Raising a lower bound for paired electrons, a few operators at a time: 6 electrons in 5 orbitals of ethenethiol with its C2–S bond stretched to 3.65 Å

Ethenethiol (C₂H₄S, SMILES C=CS, with its heavy atoms numbered from the left), with its C2–S bond stretched from 1.75 to 3.65 Å. Bond lengths in Å: C1–C2 1.32. We keep 6 electrons in 5 localized RHF/6-31G* orbitals, and freeze the other 26. Filled in the mean field: 1 = σ(C2–S), 2 = π(C1–C2), 3 = p(S). Empty: 4 = π*(C1–C2), 5 = σ*(C2–S).

We keep only the states in which every orbital is empty or holds a pair (seniority zero), so that each orbital is a pseudospin. Let b_p remove the pair from orbital p, and n_p = b_p†b_p. Operators on different orbitals commute, b_p b_p = 0 and b_p b_p† = 1 − n_p. Then H = Σ ε_p n_p + Σ_(p<q) [V_pq n_p n_q + K_pq (b_p†b_q + b_q†b_p)], where ε is the energy of a pair, V the repulsion of two pairs and K the exchange integral. It is defined by these rounded values, in millihartree, and any others are zero.
ε1 = −3032, ε2 = −2763, ε3 = −2859, ε4 = −2137, ε5 = −2799
V12 = 892, V13 = 1216, V14 = 902, V15 = 1014, V23 = 509, V24 = 1603, V25 = 1368, V34 = 507, V35 = 928, V45 = 1401
K12 = 6, K13 = 16, K14 = 7, K15 = 140, K24 = 139, K25 = 11, K35 = 9, K45 = 14

E₀ is the lowest energy of this H for 3 pairs. Leaving out states can only raise the energy, so a lower bound for this H is not one for the whole active space. ⟨H⟩ is linear in the moments, the expectation values of normal-ordered products. As H is real, we can take the state to be real, so that a product and its adjoint have the same moment. Minimizing ⟨H⟩ over all values of the moments that meet a chosen set of necessary conditions is a semidefinite program, and gives a lower bound (the moment or sum-of-squares hierarchy, or bootstrap).

The conditions that we impose are:
- Products of occupations have the moments of some probability distribution over determinants with 3 pairs. Any other moment has the box bounds ±0.5.
- The square O†O has ⟨O†O⟩ ≥ 0 for every real combination O of the operators in a chosen basis, so that their moment matrix ⟨A†B⟩ is positive semidefinite. The basis can hold products of b, b† and n on up to two orbitals. The matrix has a block for each change in the number of pairs: b (with nb), b† (with nb†), b†b (with 1, n and nn), bb and b†b†. A moment enters the program when it first appears in H or in a condition, so a larger basis can bring new unknowns. So we test a candidate on the known part of its matrix, leaving out the operators whose products with it are new moments.

This H is small enough to diagonalize, so we do that first. To make a trial state, we take the main kets of the exact lowest state, and optimize and round their amplitudes. This trial state, which we don't normalize, gives an upper bound. Its kets list the orbitals that hold a pair.
ψ = 100|1 2 3⟩ − 30|2 3 5⟩ − 21|1 3 4⟩ + 6|3 4 5⟩
Its energy is U ≈ −6108.356, and its correlation energy, counted from its first ket, is 71. The orbitals hold 1.84, 1.92, 2.00, 0.08 and 0.16 electrons. By the gap we mean U minus the lower bound, and by a gain or loss a rise or fall of the lower bound. We also use E₀ to judge our progress and decide when to stop.

We start with an empty basis. The bound is then −6379.0.

At each step we look for single operators or small groups that would rule out the current minimizer, and shortlist them, mainly by cheap estimates that use ψ. We try each candidate by solving again, and keep the one that raises the bound most per operator. Those that we show or work through are picked afterwards: the winner, and a sample that favours large gains and violations. Choices are made before rounding, and ties or very near ties are broken arbitrarily. Gains, losses and computed bounds follow from the rounded gaps, so a very small gain or loss shows as zero. Moments, matrix entries, weights and other diagnostics are each rounded from unrounded values, so they can disagree in the last digits, or show as zero when small. Numbers are computed in floating point unless they are called proved. Proved bounds are rounded outwards, and the windows between them come from the printed numbers, as do percentages. By the minimizer we mean the optimal moments, taken near their analytic centre if they aren't unique.

The dual solution is a certificate: it writes ⟨H⟩ as the bound plus nonnegative terms, such as weighted squares. A term's slack is its value in ψ, so the slacks add up to the gap and show where the bound, or ψ, falls short. In a tight certificate, an operator's square can therefore have a large weight only if the operator nearly annihilates ψ. A certificate's split into squares isn't unique, so squares that we quote in different places can come from different splits.

Step 1. The gap is 270.6. We try 22 candidates, and show 11.
(a) The minimizer has ⟨b2†b4⟩ = −0.5 (−0.20 in ψ; coefficient 278 in ⟨H⟩, counting every term with this moment), ⟨n2⟩ = 1 and ⟨n2n4⟩ = 0. For O = b2† + 0.4 n2b4†,
⟨O†O⟩ = [1 − ⟨n2⟩] + 0.16[⟨n2⟩ − ⟨n2n4⟩] + 0.8⟨b2†b4⟩ = 0.00 + 0.16 − 0.40 = −0.24, against 0.035 in ψ.
Adding b2† and n2b4† would constrain ⟨b2†b4⟩, whose box-bound term has slack 83. They gain 103.2.
(b) The minimizer has ⟨n4⟩ = 0. For O = b2†b4 + 0.4 n2,
⟨O†O⟩ = [⟨n4⟩ − ⟨n2n4⟩] + 0.16⟨n2⟩ + 0.8⟨b2†b4⟩ = 0.00 + 0.16 − 0.40 = −0.24, against 0.035 in ψ.
Adding n2 and b2†b4 would constrain ⟨b2†b4⟩, whose box-bound term has slack 83. They gain 109.8.
Gains from other candidates: the constant and b2†b4 → 108.5; b1 and b5 → 97.7; b2 and b4 → 109.8; b1†, b2† and b5† → 114.5; b1†, b3† and b5† → 122.6; b1† and n1b5† → 97.7; b2† and b4† → 100.7; b4† and n4b2† → 109.8; n1b5† and n5b1† → 97.7.
We keep n2 and b2†b4. To see why b2†b4 and n2 go together, note that b2†b4|1 3 4⟩ = n2|1 2 3⟩. These kets have amplitudes −21 and 100 in ψ, so they cancel in b2†b4 + 0.21 n2. Its square averages to 0.00001 in ψ, against 0.042 for b2†b4 alone. The new certificate has n2 in the square of b2†b4 + 0.21 n2, with weight 663, and its cross terms with n2 supply all of the coefficient 278 of ⟨b2†b4⟩ in ⟨H⟩.

Step 2. The gap is 160.8. We try 22 candidates, and show 10.
Terms with most slack, taking at most one from each block: 280(0.5 + ⟨b1†b5⟩) has 63; 421⟨n2n3n5⟩ has 33; 32(0.5 + ⟨b1†b3⟩) has 16.
(a) The minimizer has ⟨b1†b2⟩ = −0.5 (0.00 in ψ; coefficient 12 in ⟨H⟩), ⟨b2†b5⟩ = −0.5 (0.00 in ψ; coefficient 22 in ⟨H⟩), ⟨n1⟩ = 1, ⟨n2⟩ = 0.96, ⟨n5⟩ = 0 and ⟨b1†b5⟩ = −0.5. For O = b1† + b2† + 0.6 b5†,
⟨O†O⟩ = [1 − ⟨n1⟩] + [1 − ⟨n2⟩] + 0.36[1 − ⟨n5⟩] + 2⟨b1†b2⟩ + 1.2⟨b1†b5⟩ + 1.2⟨b2†b5⟩ = 0.00 + 0.04 + 0.36 − 1.00 − 0.60 − 0.60 = −1.80, against 0.12 in ψ.
Adding b1†, b2† and b5† would constrain ⟨b1†b5⟩, ⟨b2†b5⟩ and ⟨b1†b2⟩, whose box-bound terms have slack 63 + 11 + 6 = 80. They gain 111.0.
(b) The minimizer has ⟨n1n5⟩ = 0. For O = b1†b5 + 0.4 n1,
⟨O†O⟩ = [⟨n5⟩ − ⟨n1n5⟩] + 0.16⟨n1⟩ + 0.8⟨b1†b5⟩ = 0.00 + 0.16 − 0.40 = −0.24, against 0.009 in ψ.
Adding n1 and b1†b5 would bring in the new moments ⟨n1b2†b4⟩, ⟨n2b1†b5⟩ and ⟨b1†b4†b2b5⟩, and constrain ⟨b1†b5⟩, whose box-bound term has slack 63. They gain 97.7, though neither helps alone.
(c) For O = b1† + 0.4 n1b5†,
⟨O†O⟩ = [1 − ⟨n1⟩] + 0.16[⟨n1⟩ − ⟨n1n5⟩] + 0.8⟨b1†b5⟩ = 0.00 + 0.16 − 0.40 = −0.24, against 0.009 in ψ.
Adding b1† and n1b5† would constrain ⟨b1†b5⟩, whose box-bound term has slack 63. They gain 97.7.
Gains from other candidates: b5†b1 and n5 → 97.7; b1, b2 and b5 → 111.8; b1 and b5 → 97.7; b1† and b5† → 97.7; b3† and n3b1† → 16.0; b5† and n5b1† → 97.7; n1b3† and n3b1† → 16.0.
We keep n1 and b1†b5. Note that b1†b5|2 3 5⟩ = n1|1 2 3⟩. These kets have amplitudes −30 and 100 in ψ, so they cancel in b1†b5 + 0.3 n1. Its square averages to 0.00001 in ψ, against 0.082 for b1†b5 alone. The new certificate has n1 in the square of b1†b5 + 0.3 n1, with weight 463, and its cross terms with n1 supply all of the coefficient 280 of ⟨b1†b5⟩ in ⟨H⟩.

In tables, O combines the new operators, and perhaps some already in the basis, so that its square has a negative average at the minimizer.

Step 3. The gap is 63.1. We try 22 candidates, and show 8.
Terms with most slack: 32(0.5 + ⟨b1†b3⟩) has 16; 28(0.5 + ⟨b4†b5⟩) has 14.
The off-diagonal moments that lower the minimizer's energy most, relative to ψ, are ⟨b1†b3⟩ = −0.5 (0.00 in ψ; coefficient 32 in ⟨H⟩), ⟨b4†b5⟩ = −0.5 (0.00 in ψ; coefficient 28 in ⟨H⟩) and ⟨b2†b5⟩ = −0.5 (0.00 in ψ; coefficient 22 in ⟨H⟩).
The minimizer has ⟨b1†b3⟩ = −0.5 (0.00 in ψ; coefficient 32 in ⟨H⟩), ⟨n1⟩ = 0.92 and ⟨n3⟩ = 1. For O = b3† + 0.9 b1†,
⟨O†O⟩ = [1 − ⟨n3⟩] + 0.81[1 − ⟨n1⟩] + 1.8⟨b1†b3⟩ = 0.00 + 0.06 − 0.90 = −0.84, against 0.067 in ψ.
Adding b1† and b3† would constrain ⟨b1†b3⟩, whose box-bound term has slack 16. They gain 16.0.
Other candidates:
add | O | ⟨O†O⟩ | in ψ | gain
1, b3†b1 | b3†b1 + 0.4 | −0.24 | 0.16 | 16.0
b1†b2 | b1†b2 + 0.8 n1 − 0.5 n2 | −0.59 | 0.20 | 5.5
b2†b1 | b2†b1 + 0.7 n2 − 0.5 n1 | −0.57 | 0.12 | 5.4
b2†b5 | b2†b5 + 0.4 n2 | −0.25 | 0.16 | 8.7
b2, b4, b5 | b5 + 0.9 b4 + 0.4 b2 | −1.2 | 0.13 | 20.3
b1†, b3†, b5† | b3† + 0.8 b1† + 0.5 b5† | −1.2 | 0.06 | 25.0
b3†, n3b1† | b3† + 0.9 n3b1† | −0.83 | 0.067 | 16.0
We keep b2†b5.

Step 4. The gap is 54.4. We try 23 candidates, and show 11.
(a) The minimizer has ⟨n2b4†b5⟩ = −0.5 (0.00 in ψ; coefficient 0 in ⟨H⟩), ⟨n2n4⟩ = 0 and ⟨n2n5⟩ = 0.04. For O = b2b4 + b2b5,
⟨O†O⟩ = ⟨n2n4⟩ + ⟨n2n5⟩ + 2⟨n2b4†b5⟩ = 0.00 + 0.04 − 1.00 = −0.96, against 0.08 in ψ.
Adding b2b4 and b2b5 would constrain ⟨n2b4†b5⟩, whose box-bound term has slack 14. They gain 14.0.
(b) The minimizer has ⟨n2⟩ = 0.96, ⟨n5⟩ = 0.08 and ⟨n4n5⟩ = 0.04. For O = b4†b5 + 0.4 n2,
⟨O†O⟩ = [⟨n5⟩ − ⟨n4n5⟩] + 0.16⟨n2⟩ + 0.8⟨n2b4†b5⟩ = 0.04 + 0.15 − 0.40 = −0.21, against 0.23 in ψ.
Adding b4†b5 would bring in the new moments ⟨n1b4†b5⟩, ⟨n5b1†b4⟩ and ⟨n5b2†b4⟩, and constrain ⟨n2b4†b5⟩, whose box-bound term has slack 14. It gains 13.7.
(c) The minimizer has ⟨b1†b2⟩ = −0.5 (0.00 in ψ; coefficient 12 in ⟨H⟩), ⟨n1⟩ = 0.92 and ⟨n1n2⟩ = 0.92. For O = b2†b1 + 0.4 n2,
⟨O†O⟩ = [⟨n1⟩ − ⟨n1n2⟩] + 0.16⟨n2⟩ + 0.8⟨b1†b2⟩ = 0.00 + 0.15 − 0.40 = −0.25, against 0.19 in ψ.
Adding b2†b1 would bring in the new moment ⟨n2b1†b4⟩, and constrain ⟨b1†b4⟩ and ⟨b1†b2⟩, whose box-bound terms have slack 7 + 6 = 13. It gains 6.0.
Gains from other candidates: b1†b2 → 6.0; b4†b5 and n2n4 → 14.0; b5†b1 → 0.6; b5†b4 → 13.3; n2b4 and n2b5 → 14.0; b1†, b3† and b5† → 25.0; b1† and n1b3† → 16.0; n1b3† and n3b1† → 16.0.
We keep b4†b5. The new certificate has b4†b5 in the square of b2†b4 + 0.21 n2 + 0.1 b4†b5, with weight 651.

Step 5. The gap is 40.7. We try 23 candidates, and show 7.
Terms with most slack: 32(0.5 + ⟨b1†b3⟩) has 16; 18(0.5 + ⟨b3†b5⟩) has 9.
Off the diagonal, the energy is lowered most by ⟨b1†b3⟩ = −0.5 (0.00 in ψ; coefficient 32 in ⟨H⟩), ⟨b3†b5⟩ = −0.5 (0.00 in ψ; coefficient 18 in ⟨H⟩), ⟨b1†b4⟩ = −0.5 (0.00 in ψ; coefficient 14 in ⟨H⟩) and ⟨b1†b2⟩ = −0.5 (0.00 in ψ; coefficient 12 in ⟨H⟩).
The minimizer has ⟨b1†b2⟩ = −0.5 (0.00 in ψ; coefficient 12 in ⟨H⟩), ⟨n1⟩ = 0.91, ⟨n2⟩ = 0.96 and ⟨n1n2⟩ = 0.91. For O = b1†b2 + 0.8 n1 − 0.6 n2,
⟨O†O⟩ = [⟨n2⟩ − ⟨n1n2⟩] + 0.64⟨n1⟩ + 0.36⟨n2⟩ + 1.6⟨b1†b2⟩ − 0.96⟨n1n2⟩ = 0.05 + 0.58 + 0.35 − 0.80 − 0.87 = −0.69, against 0.17 in ψ.
Adding b1†b2 would bring in the new moment ⟨b1†b5†b2b4⟩, and constrain ⟨b1†b2⟩, whose box-bound term has slack 6.0. It gains 6.0.
Other candidates:
add | O | ⟨O†O⟩ | in ψ | gain
b1†b3 | b1†b3 + 0.5 n1 | −0.19 | 0.31 | 8.5
b5†b1 | n1 − n2 − 0.3 b5†b1 | −0.041 | 0.042 | 0.4
b1†, b3† | b3† + 0.9 b1† | −0.83 | 0.067 | 16.0
b1†, n1b3† | n1b3† + 0.9 b1† | −0.83 | 0.067 | 16.0
n1b3†, n3b1† | n1b3† + 0.9 n3b1† | −0.83 | 0.067 | 16.0
b1†b5†, b2†b5†, b4†b5† | b1†b5† + 0.9 b2†b5† + 0.4 b4†b5† | −1.4 | 0.04 | 14.7
We keep b1†b3. The new certificate has b1†b3 in the square of b1†b3 + 0.4 n1 + 0.22 b1†b5, with weight 40, and its cross terms with b1†b3 supply all of the coefficient 32 of ⟨b1†b3⟩ in ⟨H⟩.

Step 6. The gap is 32.2. We try 24 candidates, and show 10.
(a) The minimizer has ⟨n2b1†b3⟩ = −0.29 (0.00 in ψ; coefficient 0 in ⟨H⟩), ⟨n2⟩ = 0.96, ⟨n3⟩ = 1, ⟨n1n3⟩ = 0.91 and ⟨n2n3⟩ = 0.96. For O = b1†b3 + 0.9 n2 − 0.7 n3,
⟨O†O⟩ = [⟨n3⟩ − ⟨n1n3⟩] + 0.81⟨n2⟩ + 0.49⟨n3⟩ + 1.8⟨n2b1†b3⟩ − 1.26⟨n2n3⟩ = 0.09 + 0.78 + 0.49 − 0.52 − 1.21 = −0.37, against 0.14 in ψ.
Adding n3 would bring in 4 new moments. It gains 5.3.
(b) The minimizer has ⟨n1b3†b5⟩ = −0.5 (0.00 in ψ; coefficient 0 in ⟨H⟩), ⟨n1⟩ = 0.91, ⟨n5⟩ = 0.09 and ⟨n3n5⟩ = 0.09. For O = b3†b5 + 0.4 n1,
⟨O†O⟩ = [⟨n5⟩ − ⟨n3n5⟩] + 0.16⟨n1⟩ + 0.8⟨n1b3†b5⟩ = 0.00 + 0.15 − 0.40 = −0.25, against 0.15 in ψ.
Adding b3†b5 would bring in 5 new moments, and constrain ⟨n1b3†b5⟩, whose box-bound term has slack 9.0. It gains 9.0.
Gains from other candidates: b1†b2 → 5.9; b2†b1 → 7.3; b3†b1 → 5.6; b3†b1 and b5†b1 → 16.0; n1n3 → 7.5; n2n3 → 5.6; n1b2† and n2b1† → 5.8; b1†b5† and b2†b5† → 6.7.
We keep b3†b5.

Step 7. The gap is 23.20. We try 24 candidates, and show 7.
(a) The minimizer has ⟨b3†b5⟩ = 0.09 (0.00 in ψ; coefficient 18 in ⟨H⟩), ⟨n2⟩ = 0.96, ⟨n5⟩ = 0.09, ⟨n3n5⟩ = 0.09 and ⟨n2b3†b5⟩ = 0. For O = b3†b5 + 0.6 n2 − 0.6,
⟨O†O⟩ = [⟨n5⟩ − ⟨n3n5⟩] + 0.36⟨n2⟩ + 0.36 + 1.2⟨n2b3†b5⟩ − 1.2⟨b3†b5⟩ − 0.72⟨n2⟩ = 0.000 + 0.346 + 0.360 + 0.000 − 0.108 − 0.691 = −0.093, against 0.015 in ψ.
Adding the constant gains 6.99.
(b) The minimizer has ⟨b1†b2⟩ = −0.5 (0.00 in ψ; coefficient 12 in ⟨H⟩), ⟨n1⟩ = 0.91 and ⟨n1n2⟩ = 0.91. For O = b1†b2 + 0.8 n1 − 0.6 n2,
⟨O†O⟩ = [⟨n2⟩ − ⟨n1n2⟩] + 0.64⟨n1⟩ + 0.36⟨n2⟩ + 1.6⟨b1†b2⟩ − 0.96⟨n1n2⟩ = 0.05 + 0.58 + 0.35 − 0.80 − 0.87 = −0.69, against 0.17 in ψ.
Adding b1†b2 would bring in the new moments ⟨b2†b3⟩, ⟨n1b2†b3⟩ and ⟨b1†b5†b2b4⟩, and constrain ⟨b1†b2⟩, whose box-bound term has slack 6.0. It gains 7.48.
Gains from other candidates: b2†b1 → 7.33; n3 → 6.78; b1† and n1b2† → 5.74; n1b2† and n2b1† → 5.81; b1†b5† and b2†b5† → 6.70.
We keep b1†b2. The new certificate has b1†b2 in the square of b3†b5 − 0.59 b1†b5 − 0.26 n1 − 0.11 b1†b2 + …, with weight 212, and its cross terms with b1†b2 supply all of the coefficient 12 of ⟨b1†b2⟩ in ⟨H⟩.

Step 8. The gap is 15.72. We try 28 candidates, and show 9.
Terms with most slack: the square of b1†b3 + 0.73 b3†b5 + 0.69 b1†b5 + 0.61 b2†b5 + … with weight 38 has 7.6; 14(0.5 + ⟨b1†b4⟩) has 7.0.
(a) The minimizer has ⟨b1†b3⟩ = −0.29 (0.00 in ψ; coefficient 32 in ⟨H⟩), ⟨n1⟩ = 0.91, ⟨n3⟩ = 1.00 and ⟨n1n3⟩ = 0.91. For O = b1†b3 + 0.9 n1 − 0.8 n1n3,
⟨O†O⟩ = [⟨n3⟩ − ⟨n1n3⟩] + 0.81⟨n1⟩ + 0.64⟨n1n3⟩ + 1.8⟨b1†b3⟩ − 1.44⟨n1n3⟩ = 0.09 + 0.74 + 0.58 − 0.52 − 1.31 = −0.42, against 0.091 in ψ.
Adding n1n3 would bring in 5 new moments. It gains 5.77.
(b) The minimizer has ⟨b1†b4⟩ = −0.5 (0.00 in ψ; coefficient 14 in ⟨H⟩), ⟨n4⟩ = 0.04 and ⟨n1n4⟩ = 0.03. For O = b1†b4 + 0.4 n1,
⟨O†O⟩ = [⟨n4⟩ − ⟨n1n4⟩] + 0.16⟨n1⟩ + 0.8⟨b1†b4⟩ = 0.01 + 0.15 − 0.40 = −0.24, against 0.15 in ψ.
Adding b1†b4 would bring in 4 new moments, and constrain ⟨b1†b4⟩, whose box-bound term has slack 7.0. It gains 5.40.
(c) For O = n4b1† + 0.5 n1b4†,
⟨O†O⟩ = [⟨n4⟩ − ⟨n1n4⟩] + 0.25[⟨n1⟩ − ⟨n1n4⟩] + ⟨b1†b4⟩ = 0.01 + 0.22 − 0.50 = −0.27, against 0.22 in ψ.
Adding n1b4† and n4b1† would constrain ⟨b1†b4⟩, whose box-bound term has slack 7.0. They gain 4.90.
Gains from other candidates: the constant → 5.26; b3†b2 → 4.22; b5†b1 and b5†b4 → 7.40; n1n2 → 0.08; b4† and n4b1† → 4.82; b1†b5† and b4†b5† → 6.81.
We keep n1n3. Note that n1n3|1 2 3⟩ = n1|1 2 3⟩. So this ket of ψ is annihilated by n1n3 − n1. Its square averages to 0 in ψ, against 0.92 for n1n3 alone. The new certificate has n1n3 in the square of n1 − 0.99 n1n3 − 0.16 b3†b5 + 0.06 b1†b3 + …, with weight 229.

Step 9. The gap is 9.95. We try 27 candidates, and show 6.
Terms with most slack: 14(0.5 + ⟨b1†b4⟩) has 7.0; the square of b2†b5 + 0.93 b3†b5 − 0.67 b2†b4 + 0.47 b1†b5 + … with weight 34 has 2.1.
Off the diagonal, the energy is lowered most by ⟨b1†b4⟩ = −0.5 (0.00 in ψ; coefficient 14 in ⟨H⟩), ⟨b2†b5⟩ = −0.19 (0.00 in ψ; coefficient 22 in ⟨H⟩) and ⟨b1†b5⟩ = −0.281 (−0.275 in ψ; coefficient 280 in ⟨H⟩).
add | O | ⟨O†O⟩ | in ψ | gain
1 | b4†b5 + 0.8 n1n3 − 0.7 | −0.021 | 0.13 | 0.24
b1†b4 | b1†b4 + 0.5 n1 | −0.23 | 0.23 | 4.75
b5†b1, b5†b4 | b5†b4 + 0.5 b5†b1 | −0.29 | 0.27 | 8.44
n5 | b2†b4 + 0.6 b1†b2 − 0.6 n5 + 0.2 n2 | −0.028 | 0.058 | 0.13
n1b4†, n4b1† | n4b1† + 0.5 n1b4† | −0.23 | 0.22 | 4.24
b1†b5†, b4†b5† | b1†b5† + 0.5 b4†b5† | −0.29 | 0.22 | 6.92
We keep b1†b4.

Step 10. The gap is 5.20. We try 29 candidates, and show 12.
(a) The minimizer has ⟨n1n2⟩ = 0.911 (0.879 in ψ), ⟨n2b1†b5⟩ = −0.284 (−0.264 in ψ; coefficient 0 in ⟨H⟩), ⟨n2⟩ = 0.959 and ⟨n2n5⟩ = 0.05. For O = n2b1† + 0.3 n2b5†,
⟨O†O⟩ = [⟨n2⟩ − ⟨n1n2⟩] + 0.09[⟨n2⟩ − ⟨n2n5⟩] + 0.6⟨n2b1†b5⟩ = 0.048 + 0.082 − 0.170 = −0.040, against 0 in ψ.
Adding n2b1† and n2b5† gains 2.23.
(b) The minimizer has ⟨n4n5⟩ = 0.041 (0.00 in ψ), ⟨n4⟩ = 0.041 and ⟨b1†b4†b2b5⟩ = 0.059. For O = b5†b4 − 0.7 b1†b2,
⟨O†O⟩ = [⟨n4⟩ − ⟨n4n5⟩] + 0.49[⟨n2⟩ − ⟨n1n2⟩] − 1.4⟨b1†b4†b2b5⟩ = 0.000 + 0.024 − 0.083 = −0.059, against 0 in ψ.
Adding b5†b4 would bring in the new moments ⟨b1†b4†b3b5⟩, ⟨n4b1†b5⟩ and ⟨n4b2†b5⟩. It gains 3.41.
(c) The minimizer has ⟨n5b1†b2⟩ = 0.060 (0.00 in ψ; coefficient 0 in ⟨H⟩) and ⟨n1n5⟩ = 0.000. For O = n1n5 − 0.7 b1†b2,
⟨O†O⟩ = ⟨n1n5⟩ + 0.49[⟨n2⟩ − ⟨n1n2⟩] − 1.4⟨n5b1†b2⟩ = 0.000 + 0.024 − 0.084 = −0.060, against 0.039 in ψ.
Adding n1n5 would bring in the new moment ⟨n1n5b2†b4⟩. It gains 3.94.
Gains from other candidates: b2†b1 → 3.87; b2†b3 → 0.01; b3†b4 → 0.00; n4 → 0.13; b5†b1 → 0.83; b5†b2 → 3.19; b1b5 and b2b4 → 1.31; b1†b5† and b2†b4† → 1.31; b2†b5† and b4†b5† → 3.51.
We keep n1n5.

Step 11. The gap is 1.264. We try 27 candidates, and show 7.
add | O | ⟨O†O⟩ | in ψ | gain
b2†b1 | b2†b1 − 0.9 b4†b5 + 0.7 b2†b5 | −0.064 | 0.0091 | 0.938
b5†b2 | b1†b2 − 0.4 n2 + 0.4 n1n3 + 0.3 b5†b2 | −0.053 | 0.019 | 0.561
b5†b4 | b5†b4 + 0.8 n1n5 − 0.6 b1†b2 | −0.070 | 0.0008 | 0.905
n1n4 | n1n4 − 0.8 b1†b2 + 0.6 n2 − 0.6 n1n3 | −0.026 | 0.085 | 0.225
n2n3 | n2 − n2n3 − 0.3 b1†b3 + 0.2 b1†b2 | −0.0060 | 0.011 | 0.004
n2n5 | b2†b4 − 0.6 n2n5 + 0.2 n2 | −0.034 | 0.029 | 0.432
b1b2, b1b4, b1b5 | b1b4 + 0.8 b1b5 + 0.2 b1b2 | −0.069 | 0.0001 | 0.863
We keep b2†b1.

Step 12. The gap is 0.326. We try 27 candidates, and show 6.
Terms with most slack: the square of n1n5 − 0.49 n1 − 0.45 b3†b5 + 0.38 n1n3 + … with weight 525 has 0.20.
add | O | ⟨O†O⟩ | in ψ | gain
n4, n5 | b2†b1 − 0.7 b4†b5 + 0.6 n2 + 0.6 n4 − 0.6 n5 − 0.6 n1n3 | −0.012 | 0 | 0.125
b5†b3 | b1†b3 − 0.5 b1†b2 + 0.3 b5†b3 | −0.033 | 0.020 | 0.150
n2n5 | b2†b1 − 0.7 b4†b5 − 0.3 n2n5 + 0.2 n2 − 0.2 n1n3 | −0.0021 | 0.0023 | 0.059
n1b3†, n3b1†, n1b5† | n1b3† + n3b1† + 0.3 n1b5† | −0.0092 | 0.00001 | 0.112
b1†b2†, b1†b3† | b1†b2† − b1†b3† | −0.10 | 0.003 | 0.045
b1†b5†, b3†b5† | b1†b5† + b3†b5† | −0.0094 | 0 | 0.112
We keep b5†b3. Note that b1†b3|2 3 5⟩ = b5†b3|1 2 3⟩. These kets have amplitudes −30 and 100 in ψ, so they cancel in b1†b3 + 0.3 b5†b3. Its square averages to 0.00001 in ψ, against 0.082 for b1†b3 alone. The new certificate has b5†b3 in the square of b1†b3 + 0.3 b5†b3 − 0.22 b3†b5 + 0.2 n1 + …, with weight 78.

With 14 operators added, the bound is −6108.532 and the gap is 0.176. We stop here, because little is left to gain in this way.

Gains from completing one block: b†b → 0.077; b → 0.077; b† → 0.077; bb → 0.041; b†b† → 0.076.
Putting every allowed operator into the basis would leave a gap of 0.099.

A cheaper search takes the candidate with the highest score per operator at each step, without trying the others. Let −v be the lowest eigenvalue that the candidate's block would have at the minimizer, and s the average in ψ of that eigenvector's square. From the same start, each score picks up to 13 operators, and stops sooner if it finds no candidate that fits. These are its picks, and the gap after each:
By the violation v: b1, b4 and b5 → 152.0; b2 → 27.33; b3 → 15.94; b2† and b3† → 15.78; b1† → 0.713; b5† → 0.249; b4† → 0.197; n5b2† → 0.196; n5b2 → 0.111; n5b4 → 0.110.
By the relative violation v/(v + s): n1 and b1†b5 → 172.9; b1†b4 → 166.0; b5†b4 → 152.0; b1† and b3† → 136.0; n1b2† → 130.0; b5† → 121.0; b1†b2 → 110.2; b2†b4 → 5.37; n2 → 4.25; b5†b2 → 1.002; n1b4† → 0.126.
By their product v²/(v + s): b1†, b3† and b5† → 148.0; b2† → 131.1; b4† → 16.02; n4b5† and n5b4† → 6.57; n4b2† → 1.508; b5†b1, b5†b4 and n5 → 0.346; n5b2† → 0.264; b5†b2 → 0.122.
The search above left 0.326 after 13 operators.

For a proof in whole numbers, we take the conditions that we chose, and leave out operators or split blocks wherever that loses little. We then search for whole numbers near their sum-of-squares certificate for 10⟨H⟩, by lattice reduction and simulated annealing. Each Gram matrix Z below is given by its lower triangle. It is positive semidefinite, since in Gaussian elimination every pivot is positive, and so Σ Z_AB ⟨A†B⟩ ≥ 0.

b2†b4: 5703
n1n5: 0 5005
b1†b5: 657 −2431 3164
n1: 267 −955 1291 1873
n1n3: 0 192 −296 −1470 1381
b3†b5: 0 −372 108 0 45 1315
b1†b4: 0 −533 169 52 0 148 1208
b1†b3: 0 −108 90 160 −138 −126 0 999
b2†b1: 18 13 −661 −226 16 1 711 174 951
b4†b5: −72 −93 533 169 0 0 −477 −148 −657 470
b2†b5: −29 −545 341 110 0 0 104 −98 109 0 421
n2: 1123 0 109 46 0 0 18 0 26 −29 0 222
b5†b3: 0 −14 22 59 −54 −42 0 296 51 −44 −31 0 88
b1†b2: −26 −341 110 34 0 47 267 0 161 −104 48 −1 −1 71
Pivots: 5703, 5005, 1908, 1346, 0.43, 1011, 1124, 903, 266, 9.4, 30, 0.07, 0.05, 0.06

Subtract the averages of all these from 10⟨H⟩. For example, these coefficients of 10⟨H⟩ split as follows:
⟨b1†b2⟩: 120 = 120 (b†b)
⟨b1†b3⟩: 320 = 320 (b†b)
⟨b1†b4⟩: 140 = 140 (b†b)
⟨b1†b5⟩: 2800 = 2800 (b†b)
⟨b2†b4⟩: 2780 = 2780 (b†b)
⟨b2†b5⟩: 220 = 220 (b†b)
The part of the remainder that has only occupations is −33144⟨n1⟩ − 27923⟨n2⟩ − 29677⟨n3⟩ − 28281⟨n4⟩ − 33360⟨n5⟩ + 9850⟨n1n2⟩ + 14718⟨n1n3⟩ + 10228⟨n1n4⟩ + 10209⟨n1n5⟩ + 5090⟨n2n3⟩ + 21733⟨n2n4⟩ + 14101⟨n2n5⟩ + 5070⟨n3n4⟩ + 10683⟨n3n5⟩ + 14480⟨n4n5⟩ − 384⟨n1n3n5⟩.
Its lowest values on determinants are −61086 on n1n2n3, −61086 on n1n3n4, −61086 on n2n3n5, −61085 on n3n4n5, −60955 on n1n3n5 and −60267 on n1n2n5.
Every other moment cancels.
So E₀ ≥ −61086/10. The computed bound was −6108.532, so this shorter proof gives up 0.068.

With the trial state, we have proved −6108.600 ≤ E₀ ≤ −6108.356, a window of 0.244, or 0.34% of ψ's correlation energy. Our earlier diagonalization gave E₀ ≈ −6108.455, so the lower bound is off by 0.145 and the upper by 0.099.